Choosing moments to bound the energy of an acyclic C₁₄H₁₆ non-Kekulé diradical in the Hubbard model

The molecule is C₁₄H₁₆, with the SMILES [CH2]C=CC(=C)C=CC=CC([CH2])=CC=C. Its 14 carbons, numbered in that order, have one π orbital each, and the 13 bonds are 1–2–3–4–5, 6–7–8–9–10–11, 12–13–14, 4–6 and 10–12. The Hamiltonian is H = −t Σ hᵢⱼ + U Σ nᵢ↑nᵢ↓, where hᵢⱼ = Σσ (c†ᵢσ cⱼσ + h.c.) hops along a bond. Here t = 1 and U = 1, so energies are in units of t.

E₀ is the lowest energy of this finite lattice model with 14 π electrons. Which of 10 families of constraints raise a lower bound on it most cheaply?

Bounds are rounded outwards (lower ones down, upper ones up). Unless stated otherwise, gaps and percentages come from the printed numbers.

The Hückel levels are ±2.067, ±1.943, ±1.509, ±1.231, ±1, ±0.402 and 0 (twice), so 14 free electrons leave an open shell, with two in the two orbitals at 0, at a total of −16.30. With the interaction, the best determinant found, which breaks spin symmetry with |n↑ − n↓| up to 0.46, gives E₀ ≤ −13.013150, and a matrix-product state of bond dimension 200 gives E₀ ≤ −13.262489. Their difference, 0.249339, serves as the correlation energy.

A ground state makes the matrix ⟨A†B⟩ positive semidefinite for A, B in any list of operators, and has ⟨A†(Σnᵢ − 14)⟩ = 0, so the least ⟨H⟩ under these conditions is a lower bound. The first list has 1, cᵢσ, nᵢ, nᵢ↑nᵢ↓, cᵢ↑cᵢ↓, the spins Sᵢ and their adjoints. Averaging over spin rotations, particle–hole conjugation and the twofold symmetry of H leaves 231 unknown moments, and the bound is −16.303374, which up to rounding is no better than dropping the interaction. No state has the optimal moments found. They make atom 2 empty, single and double with probabilities p₀ = 0.000, p₁ = 1.000 and p₂ = 0.000, for which Cauchy–Schwarz limits √(⟨h₁₂⟩² + ⟨h₂₃⟩²) to √(8p₁)(√p₀ + √p₂) = 0.00, yet they have √(1.558² + 1.187²) = 1.96.

At atom 4 the equations of motion are
  [c₄↑, H] = −c₃↑ − c₅↑ − c₆↑ + n₄↓c₄↑,
  [n₄↓c₄↑, H] = n₄↓c₄↑ − (n₄↓c₃↑ − S⁻₄c₃↓ + c†₃↓c₄↑c₄↓) − (n₄↓c₅↑ − S⁻₄c₅↓ + c†₅↓c₄↑c₄↓) − (n₄↓c₆↑ − S⁻₄c₆↓ + c†₆↓c₄↑c₄↓).
They suggest some of these 10 candidates, each taken together with adjoints, spin-rotated images and i ↔ j:
- Hubbard operators: nᵢ↓cᵢ↑ on the 14 atoms
- bond hops: c†ᵢσ cⱼσ′ on the 13 bonds
- bond pairs: cᵢσ cⱼσ′ on the 13 bonds
- spin-dressed electrons: Sᶻᵢcⱼ↑ + S⁻ᵢcⱼ↓ on the 13 bonds
- charge-dressed electrons: nᵢcⱼ↑ on the 13 bonds
- pair-dressed holes: c†ⱼ↓cᵢ↑cᵢ↓ on the 13 bonds
- spin-3/2 operators: S⁺ᵢcⱼ↓ on the 13 bonds
- electron triples: cᵢ↑cᵢ↓cⱼ↑ on the 13 bonds
- distant spin dressings: Sᶻᵢcₖ↑ + S⁻ᵢcₖ↓ on the 14 pairs i, k two bonds apart
- four-site density matrices: ρ ⪰ 0 on the 15 connected sets of four

Each round tries every candidate left. The table gives the share of the remaining gap that it closes, and in brackets the moments that it adds. Of those that close at least 2% and a third of the round's largest share, the best per added moment is kept. A row ends when its family is kept, and too large means over 3500 moments. We stop after six rounds. Figures for sets whose bounds aren't printed use unrounded values.

candidate | round 1 | round 2 | round 3 | round 4 | round 5 | round 6
Hubbard operators | 87% (70)
bond hops | 78% (239) | 1% (239) | 8% (232) | 3% (218) | 5% (211) | 5% (204)
bond pairs | 41% (84) | 0% (84) | 0% (77) | 0% (77) | 0% (70) | 1% (70)
spin-dressed electrons | 0% (162) | 58% (233)
charge-dressed electrons | 57% (162) | 14% (233) | 17% (361) | 9% (489)
pair-dressed holes | 50% (148) | 11% (226) | 9% (368) | 5% (496) | 27% (617)
spin-3/2 operators | 0% (98) | 0% (91) | 13% (70) | 0% (56) | <0.1% (56) | 0.1% (56)
electron triples | 0% (98) | 0% (91) | 0% (91) | 0% (91) | 0% (84) | <0.1% (70)
distant spin dressings | 0% (180) | 48% (264) | 41% (418)
four-site density matrices | 91% (3086) | 64% (3058) | too large | too large | too large | too large

round | added | moments | largest block | seconds for the kept set | E₀ ≥ | gap/correlation energy
1 | Hubbard operators | 301 | 14 | 0.1 | −13.661208 | 160%
2 | spin-dressed electrons | 534 | 27 | 0.3 | −13.428588 | 67%
3 | distant spin dressings | 952 | 41 | 1.1 | −13.359992 | 39%
4 | charge-dressed electrons | 1441 | 54 | 3.4 | −13.351137 | 36%
5 | pair-dressed holes | 2058 | 67 | 8.4 | −13.327641 | 26%
6 | bond hops | 2262 | 67 | 11 | −13.324663 | 25%

The spin-dressed electrons work together with the Hubbard operators: they raise the bound by under 0.001 in round 1, but by 0.232620 in round 2. Once the Hubbard operators are in, the gain from four-site density matrices falls from 2.778 to 0.255. Leaving one family out of the final set multiplies its gap by 2.3 (Hubbard operators), 2.4 (spin-dressed electrons), 1.69 (distant spin dressings), 1.29 (charge-dressed electrons), 1.35 (pair-dressed holes) and 1.05 (bond hops).

Here are some uncertified moments of the optima found, beside the symmetry-averaged trial state's. Spin correlations are left out where the energy needn't fix them yet.

moment | round 1 | round 2 | round 6 | trial state
⟨n₁↑n₁↓⟩ | 0.127 | 0.156 | 0.167 | 0.171
⟨n₂↑n₂↓⟩ | 0.202 | 0.206 | 0.211 | 0.212
⟨n₃↑n₃↓⟩ | 0.138 | 0.170 | 0.182 | 0.187
⟨n₄↑n₄↓⟩ | 0.207 | 0.215 | 0.219 | 0.221
⟨n₅↑n₅↓⟩ | 0.115 | 0.141 | 0.150 | 0.164
⟨h₁₂⟩ | 1.520 | 1.516 | 1.517 | 1.527
⟨h₂₃⟩ | 1.179 | 1.173 | 1.174 | 1.165
⟨h₃₄⟩ | 1.023 | 1.040 | 1.047 | 1.033
⟨h₄₅⟩ | 1.365 | 1.347 | 1.348 | 1.375
⟨h₄₆⟩ | 0.892 | 0.898 | 0.885 | 0.863
⟨S₁·S₂⟩ | – | −0.298 | −0.290 | −0.292
⟨S₂·S₃⟩ | – | −0.187 | −0.175 | −0.168
⟨S₃·S₄⟩ | – | −0.148 | −0.137 | −0.131
⟨S₄·S₅⟩ | – | −0.239 | −0.232 | −0.236

The mean occupations per one-electron orbital, each rounded on its own, are:

level | round 1 | round 2 | round 6 | trial state
−2.067 | 1.993 | 1.989 | 1.988 | 1.989
−1.943 | 1.992 | 1.988 | 1.988 | 1.988
−1.509 | 1.987 | 1.984 | 1.985 | 1.984
−1.231 | 1.980 | 1.979 | 1.980 | 1.979
−1.000 | 1.970 | 1.974 | 1.976 | 1.976
−0.402 | 1.849 | 1.921 | 1.927 | 1.940
0.000 | 1.000 | 1.000 | 1.000 | 1.000
0.402 | 0.151 | 0.079 | 0.073 | 0.061
1.000 | 0.030 | 0.026 | 0.024 | 0.024
1.231 | 0.020 | 0.021 | 0.019 | 0.021
1.509 | 0.013 | 0.016 | 0.015 | 0.016
1.943 | 0.008 | 0.012 | 0.012 | 0.012
2.067 | 0.007 | 0.011 | 0.012 | 0.011

With the multipliers checked in interval arithmetic, the families kept give −13.324663 ≤ E₀ ≤ −13.262489. For other values of U, here is the bracket with the first list and Hubbard operators, and the share of it that one more family closes. Families that would need 1800 moments or more in the original model are left out.

U | 2 | 4 | 8 | 16
E₀ ≤ | −10.798 | −7.402 | −4.242 | −2.212
E₀ ≥ | −11.621 | −8.739 | −5.589 | −3.106
bond hops | 8% | 12% | 7% | 3%
bond pairs | 0% | 0% | 0% | 0%
spin-dressed electrons | 58% | 56% | 57% | 59%
charge-dressed electrons | 17% | 20% | 20% | 16%
pair-dressed holes | 9% | 7% | 5% | 2%
spin-3/2 operators | 0% | 0% | 0% | 0%
electron triples | 0% | 0% | 0% | 0%
distant spin dressings | 41% | 32% | 21% | 10%